Two strictly correlated electrons in an exponential dot with a dome-shaped core

In the continuous plane, two electrons have a density ρ that is the sum of a part ∝ (1 − r²/4)² for r < 2, holding 0.25, and a part ∝ exp(−0.4r), holding 1.75. Pairs at distance d repel with w = exp(−d/5)/d. V is the least mean repulsion of any plan, a joint distribution of the two positions with density ρ.

Bounds on the repulsion are rounded outwards (lower ones down, upper ones up). Gaps come from the printed numbers.

The distance is at most r₁ + r₂, with equality on opposite sides of the centre. Its mean is therefore at most ∫rρ = 0.25·(32/35) + 1.75·5 = 1257/140, and as w is falling and convex, V ≥ w(∫rρ) ≥ 0.0184. Convexity also makes it best to match small radii with large ones, since swapping partners brings two distances closer together whenever one pair has both larger radii. With N(r) the mean number within r, the optimal plan has N(r₁) = t and N(r₂) = 2 − t, for t uniform in (0, 1). The two radii meet at r = 3.65.

To bound its energy, cut t into K equal slices. Since w is convex, a pair's mean repulsion in a slice is at least w at its mean distance (Jensen), and at most the chord of w there, drawn across all distances that the positions' ranges allow (w at the least, if they are unbounded). For K = 5, with the chords from unrounded radii:
t | inner radius | outer radius | mean distance | repulsion ≥ | ≤
0 to 0.2 | 0 to 0.867 | 9.30 to ∞ | 0.5570 + 12.33 | 0.0058 | 0.0168
0.2 to 0.4 | 0.867 to 1.38 | 7.04 to 9.30 | 1.12 + 8.05 | 0.0174 | 0.0192
0.4 to 0.6 | 1.38 to 2.06 | 5.62 to 7.04 | 1.70 + 6.29 | 0.0253 | 0.0271
0.6 to 0.8 | 2.06 to 2.84 | 4.55 to 5.62 | 2.45 + 5.07 | 0.0295 | 0.0313
0.8 to 1 | 2.84 to 3.65 | 3.65 to 4.55 | 3.240 + 4.088 | 0.0315 | 0.0331

Averaging over the slices, with the last upper bound standing for V in gap/V:
K | V ≥ | V ≤ | gap/V | time
1 | 0.0184 | 0.1321 | 510% | <0.01 s
2 | 0.0207 | 0.0431 | 101% | <0.01 s
5 | 0.02190 | 0.02550 | 16% | <0.01 s
20 | 0.022251 | 0.022508 | 1.2% | 0.02 s
100 | 0.0222821 | 0.0222958 | 0.061% | 0.09 s
500 | 0.02228407 | 0.02228487 | 0.0036% | 0.5 s

The dual certificate is the Kantorovich potential u, with u′(r) = w′(r + f), where f is the partner's radius, and u(∞) = 0. Then u(r₁) + u(r₂) − w(d) is greatest on the plan, where it equals 0.0840, so V = ∫ρu − 0.0840. Uncertified values:
r | N(r) | f | w(r + f) | u(r) | u(f)
0.18 | 0.010 | 18.1 | 0.0014 | 0.0840 | 0.0014
0.4 | 0.049 | 13.6 | 0.0043 | 0.0838 | 0.0045
0.73 | 0.149 | 10.23 | 0.0102 | 0.0832 | 0.0110
1.1 | 0.292 | 8.08 | 0.0174 | 0.0816 | 0.0198
1.5 | 0.442 | 6.69 | 0.0237 | 0.0790 | 0.0287
2.1 | 0.610 | 5.56 | 0.0282 | 0.0738 | 0.0384
2.6 | 0.738 | 4.86 | 0.0302 | 0.0690 | 0.0452
3.2 | 0.891 | 4.13 | 0.0315 | 0.0627 | 0.0528
3.9 | 1.059 | 3.4058 | 0.0318 | 0.0552 | 0.0605
5.1 | 1.308 | 2.42 | 0.0296 | 0.0428 | 0.0708
7 | 1.596 | 1.392 | 0.0222 | 0.0265 | 0.0798
10 | 1.840 | 0.762 | 0.0108 | 0.0118 | 0.0831